At which order in the interaction does each density-matrix bound fail? Silylcyclobutadiene (C₄H₆Si), (6e, 6o)

The model geometry is Cs, with these bond lengths in Å: C1–C2 1.33; C1–C4 1.57; C2–C3 1.54; C3–C4 1.34; Si–C4 1.86; C1–H1 1.07; C2–H2 1.07; C3–H3 1.07; Si–H4, Si–H6 1.47; Si–H5 1.46. Angles: C4–C1–C2 90°, Si–C4–C1 134°, H1–C1–C2 136°, H2–C2–C1 136°, H3–C3–C2 134°, H5–Si–C4 109°, H4–Si–C4 109°. Dihedrals: H4–Si–C4–C1 −59°, C4–C1–C2–C3 0°, Si–C4–C1–C2 180°, H1–C1–C2–C3 180°, H2–C2–C1–C4 180°, H3–C3–C2–C1 180°, H5–Si–C4–C1 180°. H is the Coulomb Hamiltonian of 6 electrons in the 6 active orbitals of a ¹A′ CASSCF/cc-pVDZ solution, with 19 inner orbitals (17 a′, 2 a″) kept full. The orbitals listed are the canonical Hartree–Fock orbitals of this H. This finite model is defined by its integrals in double precision, and its lower bounds say nothing about the continuum.

Orbitals (Cs labels; main atomic weights):
1 (a′): σ(C3–H3); H3 1s 44%, C3 2p 38%
2 (a″): π(C–C); C2 2p 26%, C3 2p 25%, C1 2p 25%
3 (a″): mixed; C1/C2 2p 49%, C4 2p 26%
4 (a″): mixed; C3 2p 28%, C1 2p 25%, C4 2p 25%
5 (a″): π*(C–C); C2 2p 28%, C1 2p 25%, C3 2p 24%
6 (a′): σ*(C3–H3); H3 1s 54%, C3 2p 22%

The determinant Φ with occupations |222000⟩ lies at −443.7525 hartree. E is H's lowest singlet eigenvalue, in millihartree (mEh) from there, and −E will be called the correlation energy. Now let F be Φ's Fock operator and H(λ) = F + λ(H − F), with integrals again in double precision. E(λ) is its lowest singlet eigenvalue minus ⟨Φ|H(λ)|Φ⟩. How do the lower bounds on E(λ)/λ² depend on λ?

Energy bounds are rounded outwards (lower ones down, upper ones up). The gaps and percentages that follow come from the printed numbers, and are rounded up where marked ≤.

⟨H⟩ is linear in the one- and two-electron density matrices (the moments), so its minimum under conditions that every state obeys is a lower bound, here certified in interval arithmetic. The minimizing moments are called the optimum. With annihilators a, occupations n = a†a and their total N, ⟨B†B⟩ ≥ 0 for any linear combination B of monomials aa (D), a†a† (Q) or a†a (G). For aaa (T1) or a†aa (T2), the three-electron terms cancel in ⟨B†B + BB†⟩ ≥ 0. The moments are spin-invariant, and obey the sum rules ⟨X(N − 6)⟩ = ⟨XS_z⟩ = 0 for X = 1 or a†a.

The orbital energies are −696, −478, −278, 134, 332, 717 mEh. As λ → 0, E/λ² tends to the MP2 energy. In it, moving electrons i,j → a,b gives −c(x² + y² − xy)/Δ, with the repulsion integrals x = (i,a|j,b) and y = (i,b|j,a), the rise Δ in orbital energies, and c = 1, 2 or 4 orderings of the indices. The largest terms are:
2,3 → 4,5: (2,4|3,5) = 82 and (2,5|3,4) = 54, so −4×(82² + 54² − 82×54)/1222 = −17.1
1,1 → 6,6: (1,6|1,6) = 165, so −165²/2826 = −9.6
3,3 → 5,5: (3,5|3,5) = 86, so −86²/1220 = −6.1
2,2 → 4,4: (2,4|2,4) = 84, so −84²/1224 = −5.8
3,3 → 4,4: (3,4|3,4) = 54, so −54²/824 = −3.5
2,2 → 5,5: (2,5|2,5) = 55, so −55²/1620 = −1.9
1,2 → 4,6: (1,4|2,6) = −7 and (1,6|2,4) = −23, so −4×(7² + 23² − 7×23)/2025 = −0.8
From unrounded integrals, all terms add up to −47.07 (uncertified).

Bounds on E/λ², from above by the numerically exact full-CI state Ψ, with each gap as a share of that correlation energy. Pauli caps each spin orbital at one electron, and – was not solved. At λ = 2, the lowest state is no longer one that resembles Φ.
λ | weight of Φ | upper | D+Pauli | DQ | DG | DQG | DQG+T1 | DQG+T1+T2
1/32 | 0.99997 | −47.6911 | −25012 (52346%) | −128.9 (170%) | −49.94 (4.7%) | −48.840 (2.4%) | −47.7321 (0.086%) | –
1/16 | 0.99986 | −48.3308 | −12723 (26225%) | −129.5 (168%) | −50.62 (4.7%) | −49.507 (2.4%) | −48.3728 (0.087%) | –
1/8 | 0.9994 | −49.6683 | −6580 (13148%) | −130.9 (164%) | −52.05 (4.8%) | −50.905 (2.5%) | −49.7139 (0.092%) | −49.6685 (≤ 0.00041%)
1/4 | 0.9973 | −52.6041 | −3512 (6576%) | −133.9 (155%) | −55.18 (4.9%) | −53.982 (2.6%) | −52.6640 (0.11%) | −52.6046 (0.00095%)
1/2 | 0.9856 | −59.8169 | −1983 (3215%) | −141.3 (136%) | −62.95 (5.2%) | −61.596 (3.0%) | −59.9488 (0.22%) | −59.8197 (0.0047%)
1 | 0.873 | −84.1871 | −1218 (1347%) | −170.9 (103%) | −89.75 (6.6%) | −87.67 (4.1%) | −84.718 (0.63%) | −84.2147 (0.033%)
2 | 0.015 | −205.8701 | −883 (329%) | −602 (192%) | −212.26 (3.1%) | −210.29 (2.1%) | −206.688 (0.40%) | −206.0475 (0.086%)
−1/2 | 0.9943 | −39.0600 | −2235 (5622%) | −130.1 (233%) | −40.830 (4.5%) | −39.943 (2.3%) | −39.1448 (0.22%) | −39.0606 (0.0015%)
−1 | 0.983 | −33.4855 | −1311 (3815%) | −137.4 (310%) | −35.010 (4.6%) | −34.287 (2.4%) | −33.6720 (0.56%) | −33.4878 (0.0069%)
seconds at λ = 1 | – | – | 0.07 | 0.1 | 0.2 | 0.2 | 0.3 | 1.2

If a gap in E goes as λᵖ, then doubling λ multiplies the gap in E/λ² by 2ᵖ⁻².
conditions | λ | p
D+Pauli | 1/32 to 1/16 | 2 + log₂(12674.6692/24964.3089) = 1.0
DQ | 1/32 to 1/16 | 2 + log₂(81.1692/81.2089) = 2.0
DG | 1/32 to 1/16 | 2 + log₂(2.2892/2.2489) = 2.0
DQG | 1/32 to 1/16 | 2 + log₂(1.1762/1.1489) = 2.0
DQG+T1 | 1/32 to 1/16 | 2 + log₂(0.0420/0.0410) = 2.0
DQG+T1+T2 | 1/2 to 1 | 2 + log₂(0.0276/0.0028) = 5.3
To judge by these couplings: D+Pauli fails already at first order; DQ, DG, DQG and DQG+T1 get the second-order (MP2) term wrong; DQG+T1+T2 has an error that falls much faster than λ².

An eigenvalue is the least value of a condition's mean square over B with coefficients of norm 1. These are uncertified, like the moments below (– if above −10⁻⁵).
λ | 1/8 | 1/4 | 1/2 | 1 | 2 | −1/2 | −1
G at the DQ optimum | −0.0080 | −0.032 | −0.13 | −0.62 | −2.0 | −0.087 | −0.31
T1 at the DQG optimum | −0.00004 | −0.00017 | −0.00070 | −0.0049 | −0.070 | −0.00041 | −0.0014
T2 at the DQG optimum | −0.00006 | −0.00024 | −0.0013 | −0.0070 | −0.12 | −0.00057 | −0.0018

At λ = 1/4, the DQ optimum violates G, for example on orbitals 2 [π(C–C)] and 3 [mixed]. Take B₁ = a†₃↑a₂↓ and B₂ = a†₂↑a₃↓.
rounded mean of | Ψ | DQ
B₁†B₁ = n₂↓(1−n₃↑) = n₂↓ − n₂↓n₃↑ | 0.0008 | −0.0007
B₂†B₂ = (1−n₂↑)n₃↓ = n₃↓ − n₂↑n₃↓ | 0.0005 | −0.0007
B₁†B₂ = a†₂↓a₃↑a†₂↑a₃↓ = −a†₂↑a†₂↓a₃↓a₃↑ | −0.0006 | −0.0016
The last column's −0.0007 for B₁ is already impossible, and the cross term makes it worse. For B = B₁ + B₂, ⟨B†B⟩ = −0.0007 − 0.0007 − 2×0.0016 = −0.0046, against 0.0001 in Ψ.

At λ = 1/4, the DQG optimum violates T1, for example on orbitals 1 [σ(C3–H3)], 2 [π(C–C)] and 6 [σ*(C3–H3)]. Take B₁ = a₆↑a₂↓a₁↑ and B₂ = a₆↓a₂↑a₁↑ (braces are anticommutators).
rounded mean of | Ψ | DQG
{B₁†, B₁} = n₁↑n₂↓n₆↑ + (1−n₁↑)(1−n₂↓)(1−n₆↑) = 1 − n₁↑ − n₂↓ − n₆↑ + n₁↑n₂↓ + n₁↑n₆↑ + n₂↓n₆↑ | 0.00001 | 0.00000
{B₂†, B₂} = n₁↑n₂↑n₆↓ + (1−n₁↑)(1−n₂↑)(1−n₆↓) | 0.00003 | −0.00002
{B₁†, B₂} = [n₁↑ + (1−n₁↑)]a†₂↓a†₆↑a₆↓a₂↑ = a†₂↓a†₆↑a₆↓a₂↑ | 0.00001 | 0.00010
The last column's −0.00002 for B₂ is already impossible, and the cross term makes it worse. For B = B₁ − B₂, ⟨B†B + BB†⟩ = 0.00000 − 0.00002 − 2×0.00010 = −0.00022, against 0.00002 in Ψ.

At λ = 1/4, the DQG optimum violates T2, for example on orbitals 1 [σ(C3–H3)], 2 [π(C–C)] and 6 [σ*(C3–H3)]. For B = a†₂↓a₆↓a₁↑, {B†, B} = n₁↑(1−n₂↓)n₆↓ + (1−n₁↑)n₂↓(1−n₆↓) = n₂↓ − n₁↑n₂↓ + n₁↑n₆↓ − n₂↓n₆↓ has the mean 0.00005 in Ψ, but −0.00007 in that optimum.

At λ = 2, the DQ optimum violates G, for example on orbitals 1 [σ(C3–H3)] and 2 [π(C–C)]. For B = a†₂↑a₁↓, B†B = n₁↓(1−n₂↑) = n₁↓ − n₁↓n₂↑ has the mean 0.216 in Ψ, but −0.555 in that optimum.

At λ = −1, the DG optimum violates Q, for example on orbitals 1 [σ(C3–H3)], 2 [π(C–C)], 3, 4 [mixed] and 5 [π*(C–C)]. Take B₁ = a†₄↑a†₅↓, B₂ = a†₂↑a†₃↓ and B₃ = a†₁↑a†₁↓.
rounded mean of | Ψ | DG
B₁†B₁ = (1−n₄↑)(1−n₅↓) = 1 − n₄↑ − n₅↓ + n₄↑n₅↓ | 0.9889 | 0.9884
B₂†B₂ = (1−n₂↑)(1−n₃↓) = 1 − n₂↑ − n₃↓ + n₂↑n₃↓ | 0.0030 | 0.0022
B₃†B₃ = (1−n₁↑)(1−n₁↓) = 1 − n₁↑ − n₁↓ + n₁↑n₁↓ | 0.0021 | 0.0021
B₁†B₂ = a₅↓a₄↑a†₂↑a†₃↓ = a†₂↑a†₃↓a₅↓a₄↑ | 0.0473 | 0.0454
B₁†B₃ = a₅↓a₄↑a†₁↑a†₁↓ = a†₁↑a†₁↓a₅↓a₄↑ | 0.0067 | 0.0113
B₂†B₃ = a₃↓a₂↑a†₁↑a†₁↓ = a†₁↑a†₁↓a₃↓a₂↑ | 0.0006 | −0.0020
For B = B₁ − 12B₂ − 8B₃, the last column gives ⟨B†B⟩ = 0.9884 + 144×0.0022 + 64×0.0021 − 24×0.0454 − 16×0.0113 − 192×0.0020 = −0.2148, against 0.4281 in Ψ.

The DQ gap is 16 times the DG gap with repulsion (λ = 1), and 68 times it with attraction (λ = −1).